The ground-state spin of spins 1 on a 12-site fragment of the triangular lattice

All 12 sites have spin s = 1. H = Σ J Sᵢ·Sⱼ over 19 bonds:
J = 2 on 1–3, 1–4, 3–4, 4–5, 5–7, 6–8, 8–9, 9–10, 9–12, 10–12
J = 1 on 2–5, 2–6, 4–7, 5–6, 5–8, 6–9, 7–8, 7–11, 8–11
Without diagonalizing, which total spin from 0 to 12 has the least energy E(S)? M is the total Sᶻ.

Bounds are rounded outwards (lower ones down, upper ones up). Differences and the percentage come from the printed bounds.

Lieb–Mattis fails on the loop 1–3–4–1, with its 3 antiferromagnetic bonds. A best collinear state turns 2, 4, 7, 8, 10 down and frustrates 1–3, 4–7, 5–6, 6–9, 7–8, 9–12, for an energy −29 + 2×8 = −13 and |M| = 2. Others tie with it at |M| = 0. A matrix-product state certifies E(0) ≤ −24.417. Any sector with a lower bound above that is out.

Split H − 2M into solvable pieces, whose minima add up to a lower bound. S(A) sums the spins on the sites A, and a ⊗ b → c gives the sizes of two spins and of their sum. M′ is a piece's own M:
  0.5 S₅·S(4,7) is least at 1 ⊗ 2 → 1: 0.5×(−3) = −1.5; likewise S₈·S(6,9)
  0.5 S₅·S(4,7,8) is least at 1 ⊗ 3 → 2: 0.5×(−4) = −2; likewise S₈·S(5,6,9)
  S(1,3,4)² − 2M′ is least at spin 0: 0 − 2×0 = 0; likewise S(9,10,12)²
  0.5 S(2,5,6)² − 2M′ is least at spin 1: 0.5×2 − 2×1 = −1; likewise S(7,8,11)²
  0.5 S(4,5,7)² is least at spin 0: 0.5×0 = 0; likewise S(6,8,9)²
Bonds in several pieces get their full J: 1 + 2×0.5 = 2 on 4–5, 5–7; 2×0.5 = 1 on 5–8 (and bonds equivalent by symmetry). The pieces' fields total 2 on every site. Subtract the squares' s(s+1) terms, 24. The sum is −2×1.5 − 2×2 − 2×1 − 24 = −33, so at M = S, E(S) ≥ −33 + 2S. That reaches −24.417 at S ≈ 4.29, and excludes S ≥ 5.

A moment bound minimizes ⟨H⟩ requiring only ⟨O†O⟩ ≥ 0 for spin polynomials O of a given degree (at degree 3, scalars and vectors on connected sites), and that S² acts as S(S+1) in the moments used. Optimality adds two facts about a sector's lowest state: ⟨[H, Sᵢ·Sⱼ×Sₖ]⟩ = 0, and ⟨[O, [H, O]]⟩ ≥ 0 for O = Σ c Sᵢ·Sⱼ. Certified bounds on E(S) (costs are for S = 0), with a dash where one wasn't run:
S | multiplets | degree 1 (26 moments, <0.1 s) ≥ | degree 2 (654, 0.6 s) ≥ | + optimality (654, 1 s) ≥ | + degree 3 (2540, 9 s) ≥ | trial ≤
0 | 4213 | −30.612 | −24.862 | −24.795 | −24.438 | −24.417
1 | 11,298 | −30.481 | −24.476 | −24.388 | −24.001 | −23.873
2 | 15,026 | −29.855 | −23.583 | – | – | –
3 | 14,938 | −28.814 | −22.179 | – | – | –
4 | 12,078 | −27.354 | −20.281 | – | – | –
The spins not listed are already excluded.

Degree 1 removes none; degree 2 removes S = 2, 3 and 4; optimality removes S = 1. E(0) is enclosed to 0.021 (0.086% of 24.417). So the ground state has S = 0. The lowest level of another spin lies between −24.001 + 24.417 = 0.416 and −23.873 + 24.438 = 0.565 higher.

Uncertified, symmetrized ⟨Sᵢ·Sⱼ⟩ at S = 0 in the last relaxation (trial state in brackets), for one bond of each symmetry class: −1.00 (−1.00) on 1–3, −0.91 (−0.91) on 1–4, −0.98 (−0.97) on 2–5, −1.43 (−1.43) on 2–6, −0.92 (−0.92) on 4–5, 0.45 (0.46) on 4–7, 0.44 (0.45) on 5–6, −1.46 (−1.46) on 5–7, −0.60 (−0.61) on 5–8.